Sums of squares for a spin-½ chain with XIZ, XZ and ZX terms

Each site n ∈ ℤ has a spin ½, with Pauli matrices Xₙ, Yₙ, Zₙ, and

H = Σₙ [−XₙZₙ₊₂ + 2 XₙZₙ₊₁ − 1.5 ZₙXₙ₊₁].

Bound the ground-state energy per site, e, by writing H as a constant plus squares.

Bounds are rounded outwards (lower ones down, upper ones up). Gaps come from the printed numbers.

Term by term, e ≥ −4.5. Anticommuting terms do better, with a term shared among its translates where that helps: (X₁Z₂ + X₂Z₃)² = 2 and (−X₁Z₃ − 0.75Z₁X₂ − 0.75Z₂X₃)² = 2.125, so e ≥ −√2 − √2.125 ≥ −2.872.

A square A†A has a nonnegative mean, and a Pauli string's lies in [−1, 1]. Write ≃ for equality once summed over translates.
A = 8 − 5Z₁X₂ − 5Z₂X₃ − 3X₁Z₃ has A†A = 123 − 80Z₁X₂ − 80Z₂X₃ − 48X₁Z₃ ≃ 123 − 160Z₁X₂ − 48X₁Z₃.
B = 12 + 6X₁Z₂ + 2X₂X₃ + 7X₂Z₃ − 2Z₂X₃ + X₁X₃ − 4X₁Z₃ − 3iZ₁Y₂Z₃ has B†B = 263 − 52X₁X₂ + 140X₁Z₂ + 24Y₁Y₂ + 42Z₁Z₂ + 48X₂X₃ + 168X₂Z₃ − 28Y₂Y₃ − 36Z₂X₃ − 48Z₂Z₃ − 96X₁Z₃ ≃ 263 − 4X₁X₂ + 308X₁Z₂ − 4Y₁Y₂ − 36Z₁X₂ − 6Z₁Z₂ − 96X₁Z₃.
The summand of H is then ≃ 0.0079 A†A + 0.00646 B†B − 2.67068 + 0.02584 X₁X₂ + 0.01032 X₁Z₂ + 0.02584 Y₁Y₂ − 0.00344 Z₁X₂ + 0.03876 Z₁Z₂ − 0.00064 X₁Z₃, so e ≥ −2.77552, after subtracting the sizes of the leftover strings.

A better choice:
C = 5 − 3Z₁X₂ − 3Z₂X₃ − 2X₁Z₃ has C†C = 47 − 30Z₁X₂ − 30Z₂X₃ − 20X₁Z₃ ≃ 47 − 60Z₁X₂ − 20X₁Z₃.
D = 3Y₂ + 3Y₃ − 3iX₁Z₂ + 3iX₃Z₄ − 2iX₁Z₃ + 2iX₂Z₄ has D†D = 44 + 18X₁X₂ + 12X₂X₃ + 18Y₂Y₃ + 12Z₂Z₃ + 18Z₃Z₄ + 12X₁X₃ + 12Z₂Z₄ − 8X₁X₂Z₃Z₄ − 18X₁Z₂X₃Z₄ ≃ 44 + 30X₁X₂ + 18Y₁Y₂ + 30Z₁Z₂ + 12X₁X₃ + 12Z₁Z₃ − 8X₁X₂Z₃Z₄ − 18X₁Z₂X₃Z₄.
E = 6 + 2X₁Z₂ + 3X₂Z₃ − Z₂X₃ + 2X₃Z₄ − X₁Z₃ − X₂Z₄ has E†E = 56 − 6X₁X₂ + 24X₁Z₂ − 4X₂X₃ + 36X₂Z₃ − 6Y₂Y₃ − 12Z₂X₃ − 4Z₂Z₃ + 24X₃Z₄ − 6Z₃Z₄ − 4X₁X₃ − 12X₁Z₃ − 12X₂Z₄ − 4Z₂Z₄ + 2X₁X₂Z₃Z₄ + 8X₁Z₂X₃Z₄ ≃ 56 − 10X₁X₂ + 84X₁Z₂ − 6Y₁Y₂ − 12Z₁X₂ − 10Z₁Z₂ − 4X₁X₃ − 24X₁Z₃ − 4Z₁Z₃ + 2X₁X₂Z₃Z₄ + 8X₁Z₂X₃Z₄.
The summand of H is then ≃ 0.0202 C†C + 0.0079 D†D + 0.0238 E†E − 2.6298 + 0.001 X₁X₂ + 0.0008 X₁Z₂ + 0.0006 Y₁Y₂ − 0.0024 Z₁X₂ + 0.001 Z₁Z₂ + 0.0004 X₁X₃ − 0.0248 X₁Z₃ + 0.0004 Z₁Z₃ + 0.0156 X₁X₂Z₃Z₄ − 0.0482 X₁Z₂X₃Z₄, so e ≥ −2.725, after subtracting the sizes of the leftover strings.

Matrix-product states of bond dimension χ give e ≤ −2.289 (χ = 2), −2.362 (χ = 4), −2.386 (χ = 8) and −2.389 (χ = 16 to 32). From its unrounded means, the best has ⟨C†C⟩ = 5.2, ⟨D†D⟩ = 9.65 and ⟨E†E⟩ = 3.74. With their weights these contribute 0.105 + 0.076 + 0.089 = 0.270 to its excess of about 0.336 over −2.725, and the leftover strings the rest. The best product state found has −1.979, which puts the correlation energy at about 0.410. Gaps to −2.389 below are fractions of that.

A semidefinite program finds the best squares built from all strings, of limited length, in a window of sites, with leftover terms of H bounded by their size:

most factors | most sites spanned | window | strings | e ≥ | gap | time
1 | 1 | 4 | 13 | −3.942 | 379% | 0.01 s
1 | 1 | 12 | 37 | −3.942 | 379% | 0.02 s
2 | 2 | 4 | 40 | −2.670 | 69% | 0.01 s
2 | 2 | 10 | 112 | −2.498 | 27% | 0.08 s
2 | 3 | 6 | 100 | −2.517 | 31% | 0.07 s
3 | 3 | 4 | 112 | −2.670 | 69% | 0.05 s
3 | 3 | 6 | 208 | −2.501 | 27% | 0.5 s
2 | 3 | 10 | 184 | −2.459 | 17% | 0.7 s
3 | 3 | 8 | 304 | −2.456 | 16% | 3 s
3 | 4 | 6 | 397 | −2.501 | 27% | 2 s

So −2.456 ≤ e ≤ −2.389. The lower bound comes from the row (3, 3, 8), by a separate certificate that is not printed. The row (2, 2, 10) falls from −2.498 to −2.542 when the squares may not use Yₙ anywhere, −2.537 without XₙZₙ₊₁, −2.534 without ZₙZₙ₊₁, −2.534 without XₙXₙ₊₁, −2.520 without Xₙ, −2.520 without Zₙ, −2.510 without the identity and −2.50301 without XₙYₙ₊₁. Other strings, which it uses no more than these, were not tested.

uncertified mean | best row's optimum | trial state
XₙZₙ₊₂ | 0.322 | 0.306
XₙZₙ₊₁ | −0.608 | −0.596
ZₙXₙ₊₁ | 0.612 | 0.595
XₙXₙ₊₁ | −0.209 | −0.200
YₙYₙ₊₁ | −0.363 | −0.345
ZₙZₙ₊₁ | −0.209 | −0.200
XₙXₙ₊₂ | −0.371 | −0.352
ZₙZₙ₊₂ | −0.371 | −0.352
XₙXₙ₊₁Zₙ₊₂Zₙ₊₃ | 0.007 | 0.013